A Delsarte–Yudin test of the axes through an extended cyclic code of length 12 and dimension 6 over GF(3) as a ground state of 1/r⁴ on ℝP²³

N = 729 undirected axes in ℝ²⁴ act as classical particles. Two at an angle θ have the distance r = sin θ. The energy E sums 1/r⁴ over all 265356 pairs, and E₀ is its minimum. The candidate is the axes through the sequences of length 11 over GF(3) that obey the linear recurrence with characteristic polynomial z⁶ + 2z⁵ + 2z⁴ + 2z³ + z² + 1, each followed by its sum, with each symbol replaced by a vertex of an equilateral triangle centred at 0 and the whole vector normalized.

Bounds are rounded outwards (lower ones down, upper ones up). Unlike other decimals, differences from a bound (also as percentages) use its printed value.

Words that differ in w places have the inner product 1 − (1/8)w. The code is linear, and listing it gives each word's partners as 264 at w = 6, 440 at w = 9, 24 at w = 12. For axes these inner products are squared.

With t = cos²θ, a pair has f(t) = 1/(1 − t)². The zonal polynomials of ℝP²³ are P₁ = (24t − 1)/23, P₂ = (728t² − 156t + 3)/575, P₃ = (1792t³ − 840t² + 84t − 1)/1035, P₄ = (78336t⁴ − 60928t³ + 13440t² − 840t + 7)/30015, P₅ = (1323008t⁵ − 1488384t⁴ + 548352t³ − 76160t² + 3360t − 21)/310155, … Decimals are calculated from unrounded values, and then rounded.
t | partners n | f | P₁ | P₂ | P₃ | P₄ | P₅
1/64 | 440 | 4096/3969 | −5/184 | 379/294400 | 13/117760 | −0.00010233 | 4.8075×10⁻⁵
1/16 | 264 | 256/225 | 1/46 | −5/736 | 1/736 | −19/85376 | 67/5293312
1/4 | 24 | 16/9 | 5/23 | 19/1150 | −1/230 | −1/3335 | 7/20677
So E/N = ½ Σ n f = 39547072/99225. The candidate's structure factors S_k = 1 + Σ n P_k are S₁ = 0, S₂ = 6237/36800, S₃ = 19179/14720, S₄ = 0.88903, S₅ = 1.0326, so it's a 1-design. Any configuration's S_k are sums of squares, and for h = Σ c_k P_k,
2E/N = 729c₀ − h(1) + Σ n (f − h) + Σ_(k≥1) c_k S_k.
A bound needs h ≤ f and c₁, c₂, … ≥ 0.

Interpolating f at its own 1/64, 1/64, 1/16, 1/16, 1/4, 1/4 gives Newton coefficients 4096/3969, 524288/250047, 3.410726, 4.890571, 8.6082, 14.26085, and h = 1.102706 + 2.86031 P₁ + 5.258583 P₂ + 7.493487 P₃ + 7.22565 P₄ + 3.343196 P₅. It proves E₀/N ≥ 388.29, and misses the candidate by (c₂S₂ + c₃S₃ + c₄S₄ + c₅S₅)/2 ≈ 10.3.

In an ideal 2-design, the 728 partners would have Σt = 235/8, Σt² = 521/208. Radau quadrature puts them at 0 and the root of 6110t − 521, that is at 0, 0.0853, with weights 383.51, 344.49. Let h touch f nearby. The divided differences of f at 0, 1/10, 1/10 are
order 0: 1, 100/81, 100/81
order 1: 190/81, 2000/729
order 2: 2900/729
Newton's products expand as
t = 1/24 + (23/24) P₁
t(t − 1/10) = 1/1560 + (23/210) P₁ + (575/728) P₂
So h = 125129/113724 + (164335/61236) P₁ + (416875/132678) P₂. The slack f − h = (100/729)t(t − 1/10)²(38 − 29t)/(1 − t)² is nonnegative on [0, 1). Hence E₀/N ≥ (729c₀ − h(1))/2 = (729 × 125129/113724 − 187/27)/2, and
397.591 ≤ E₀/N ≤ 398.560.

These bounds differ by 0.969, which is 34% of the 2.84 saved over random positions. Of the slack, 13.4% comes from t = 1/64, 6.8% from t = 1/16, 52.3% from t = 1/4 and 27.5% from S₂.

Lower degrees give 395.2 (degree 1, contacts at 0.04).